Choosing moments to bound the energy of a C₁₀H₁₀ hydrocarbon with one pentagon in the Hubbard model

The molecule is C₁₀H₁₀, with the SMILES C=CC=CC1=CC(=C)C=C1. Its 10 carbons, numbered in that order, have one π orbital each, and the 10 bonds are 1–2–…–8, 9–10, 5–10 and 7–9. The Hamiltonian is H = −t Σ hᵢⱼ + U Σ nᵢ↑nᵢ↓, where hᵢⱼ = Σσ (c†ᵢσ cⱼσ + h.c.) hops along a bond. Here t = 1 and U = 2, so energies are in units of t.

E₀ is the lowest energy of this finite lattice model with 10 π electrons. Which of 10 families of constraints raise a lower bound on it most cheaply?

Bounds are rounded outwards (lower ones down, upper ones up). Unless stated otherwise, gaps and percentages come from the printed numbers.

The Hückel levels are −2.236, −1.673, −1.176, −0.739, −0.390, 0.218, 0.658, 1.484, 1.837 and 2.015, so 10 free electrons close a shell below a gap of 0.608, at a total of −12.43. With the interaction, the best determinant found, which breaks spin symmetry with |n↑ − n↓| up to 0.52, gives E₀ ≤ −7.4509, and a Lanczos vector of spin 0 over 63,504 determinants gives E₀ ≤ −8.2131. Their difference, 0.7622, serves as the correlation energy.

A ground state makes the matrix ⟨A†B⟩ positive semidefinite for A, B in any list of operators, and has ⟨A†(Σnᵢ − 10)⟩ = 0, so the least ⟨H⟩ under these conditions is a lower bound. The first list has 1, cᵢσ, nᵢ, nᵢ↑nᵢ↓, cᵢ↑cᵢ↓, the spins Sᵢ and their adjoints. Averaging over spin rotations leaves 335 unknown moments, and the bound is −12.3081. No state has the optimal moments found. They make atom 2 empty, single and double with probabilities p₀ = 0.000, p₁ = 1.000 and p₂ = 0.000, for which Cauchy–Schwarz limits √(⟨h₁₂⟩² + ⟨h₂₃⟩²) to √(8p₁)(√p₀ + √p₂) = 0.00, yet they have √(1.714² + 0.996²) = 1.98.

At atom 5 the equations of motion are
  [c₅↑, H] = −c₄↑ − c₆↑ − c₁₀↑ + 2n₅↓c₅↑,
  [n₅↓c₅↑, H] = 2n₅↓c₅↑ − (n₅↓c₄↑ − S⁻₅c₄↓ + c†₄↓c₅↑c₅↓) − (n₅↓c₆↑ − S⁻₅c₆↓ + c†₆↓c₅↑c₅↓) − (n₅↓c₁₀↑ − S⁻₅c₁₀↓ + c†₁₀↓c₅↑c₅↓).
They suggest some of these 10 candidates, each taken together with adjoints, spin-rotated images and i ↔ j:
- Hubbard operators: nᵢ↓cᵢ↑ on the 10 atoms
- bond hops: c†ᵢσ cⱼσ′ on the 10 bonds
- bond pairs: cᵢσ cⱼσ′ on the 10 bonds
- spin-dressed electrons: Sᶻᵢcⱼ↑ + S⁻ᵢcⱼ↓ on the 10 bonds
- pair-dressed holes: c†ⱼ↓cᵢ↑cᵢ↓ on the 10 bonds
- spin twists: Sᵢ×Sⱼ on the 10 bonds
- spin-dressed Hubbard operators: Sᶻᵢ(nⱼ↓ − ½)cⱼ↑ + S⁻ᵢ(nⱼ↑ − ½)cⱼ↓ on the 10 bonds
- distant spin dressings: Sᶻᵢcₖ↑ + S⁻ᵢcₖ↓ on the 12 pairs i, k two bonds apart
- distant charge dressings: nᵢcₖ↑ on the 12 pairs i, k two bonds apart
- three-site density matrices: ρ ⪰ 0 on the 12 connected triples

Each round tries every candidate left. The table gives the share of the remaining gap that it closes, and in brackets the moments that it adds. Of those that close at least 2% and a third of the round's largest share, the best per added moment is kept. A row ends when its family is kept, and too large means over 3500 moments. We stop after five rounds. Figures for sets whose bounds aren't printed use unrounded values.

candidate | round 1 | round 2 | round 3 | round 4 | round 5
Hubbard operators | 87% (135)
bond hops | 78% (428) | 3% (408) | 11% (372) | 3% (322) | 3% (322)
bond pairs | 48% (190) | 0% (170) | 0% (158) | 0% (158) | 0% (158)
spin-dressed electrons | 0% (358) | 59% (488)
pair-dressed holes | 51% (336) | 9% (476) | 8% (752) | 5% (1042) | too large
spin twists | 0% (45) | 0% (45) | 5% (45) | 1% (45) | 1% (33)
spin-dressed Hubbard operators | 0% (406) | 19% (488) | 23% (704) | 28% (1063)
distant spin dressings | 0% (471) | 38% (615) | 52% (943)
distant charge dressings | 4% (467) | 10% (611) | 6% (996) | 6% (1274) | too large
three-site density matrices | 71% (882) | 22% (816) | 23% (684) | 8% (636) | 11% (504)

round | added | moments | largest block | seconds for the kept set | E₀ ≥ | gap/correlation energy
1 | Hubbard operators | 470 | 20 | 0.2 | −8.7372 | 69%
2 | spin-dressed electrons | 958 | 40 | 1.0 | −8.4287 | 28%
3 | distant spin dressings | 1901 | 64 | 5.2 | −8.3169 | 14%
4 | spin-dressed Hubbard operators | 2964 | 84 | 17 | −8.2874 | 9.7%
5 | three-site density matrices | 3468 | 84 | 30 | −8.2790 | 8.6%

The spin-dressed electrons work together with the Hubbard operators: they raise the bound by under 0.001 in round 1, but by 0.3085 in round 2. Once the Hubbard operators are in, the gain from bond hops falls from 3.212 to 0.015. Leaving one family out of the final set multiplies its gap by 3.1 (Hubbard operators), 2.2 (spin-dressed electrons), 1.89 (distant spin dressings), 1.44 (spin-dressed Hubbard operators) and 1.13 (three-site density matrices).

Here are some uncertified moments of the optima found, beside the trial state's. Spin correlations are left out where the energy needn't fix them yet.

moment | round 1 | round 2 | round 5 | trial state
⟨n₁⟩ | 1.000 | 0.995 | 1.000 | 0.999
⟨n₂⟩ | 0.993 | 0.996 | 0.999 | 0.999
⟨n₃⟩ | 0.999 | 0.998 | 1.000 | 1.000
⟨n₄⟩ | 0.979 | 0.988 | 0.991 | 0.993
⟨n₅⟩ | 1.013 | 1.020 | 1.018 | 1.019
⟨n₁↑n₁↓⟩ | 0.108 | 0.123 | 0.135 | 0.140
⟨n₂↑n₂↓⟩ | 0.153 | 0.161 | 0.167 | 0.168
⟨n₃↑n₃↓⟩ | 0.137 | 0.153 | 0.166 | 0.170
⟨n₄↑n₄↓⟩ | 0.129 | 0.151 | 0.163 | 0.167
⟨n₅↑n₅↓⟩ | 0.165 | 0.188 | 0.193 | 0.198
⟨h₁₂⟩ | 1.502 | 1.527 | 1.557 | 1.589
⟨h₂₃⟩ | 1.031 | 0.983 | 0.940 | 0.904
⟨h₃₄⟩ | 1.315 | 1.364 | 1.419 | 1.451
⟨h₄₅⟩ | 0.990 | 0.976 | 0.933 | 0.893
⟨h₅₆⟩ | 1.122 | 1.232 | 1.298 | 1.355
⟨S₁·S₂⟩ | – | −0.415 | −0.411 | −0.422
⟨S₂·S₃⟩ | – | −0.199 | −0.151 | −0.132
⟨S₃·S₄⟩ | – | −0.341 | −0.339 | −0.340
⟨S₄·S₅⟩ | – | −0.184 | −0.146 | −0.121

The mean occupations per one-electron orbital, each rounded on its own, are:

level | round 1 | round 2 | round 5 | trial state
−2.236 | 1.973 | 1.970 | 1.962 | 1.959
−1.673 | 1.956 | 1.946 | 1.945 | 1.942
−1.176 | 1.911 | 1.911 | 1.911 | 1.906
−0.739 | 1.777 | 1.851 | 1.869 | 1.891
−0.390 | 1.541 | 1.694 | 1.762 | 1.831
0.218 | 0.550 | 0.344 | 0.273 | 0.192
0.658 | 0.184 | 0.131 | 0.122 | 0.117
1.484 | 0.049 | 0.063 | 0.062 | 0.065
1.837 | 0.032 | 0.047 | 0.049 | 0.053
2.015 | 0.027 | 0.044 | 0.043 | 0.045

With the multipliers checked in interval arithmetic, the families kept give −8.2790 ≤ E₀ ≤ −8.2131. For other values of U, here is the bracket with the first list and Hubbard operators, and the share of it that one more family closes.

U | 1 | 4 | 8 | 16
E₀ ≤ | −10.106 | −5.603 | −3.197 | −1.664
E₀ ≥ | −10.284 | −6.605 | −4.260 | −2.382
bond hops | 0.3% | 4% | 3% | 1%
bond pairs | 0% | 0% | 0% | 0%
spin-dressed electrons | 58% | 58% | 61% | 66%
pair-dressed holes | 14% | 7% | 5% | 2%
spin twists | 0% | 0% | 0% | 0%
spin-dressed Hubbard operators | 17% | 28% | 52% | 66%
distant spin dressings | 45% | 30% | 21% | 11%
distant charge dressings | 17% | 4% | 1% | 0.1%
three-site density matrices | 14% | 29% | 40% | 50%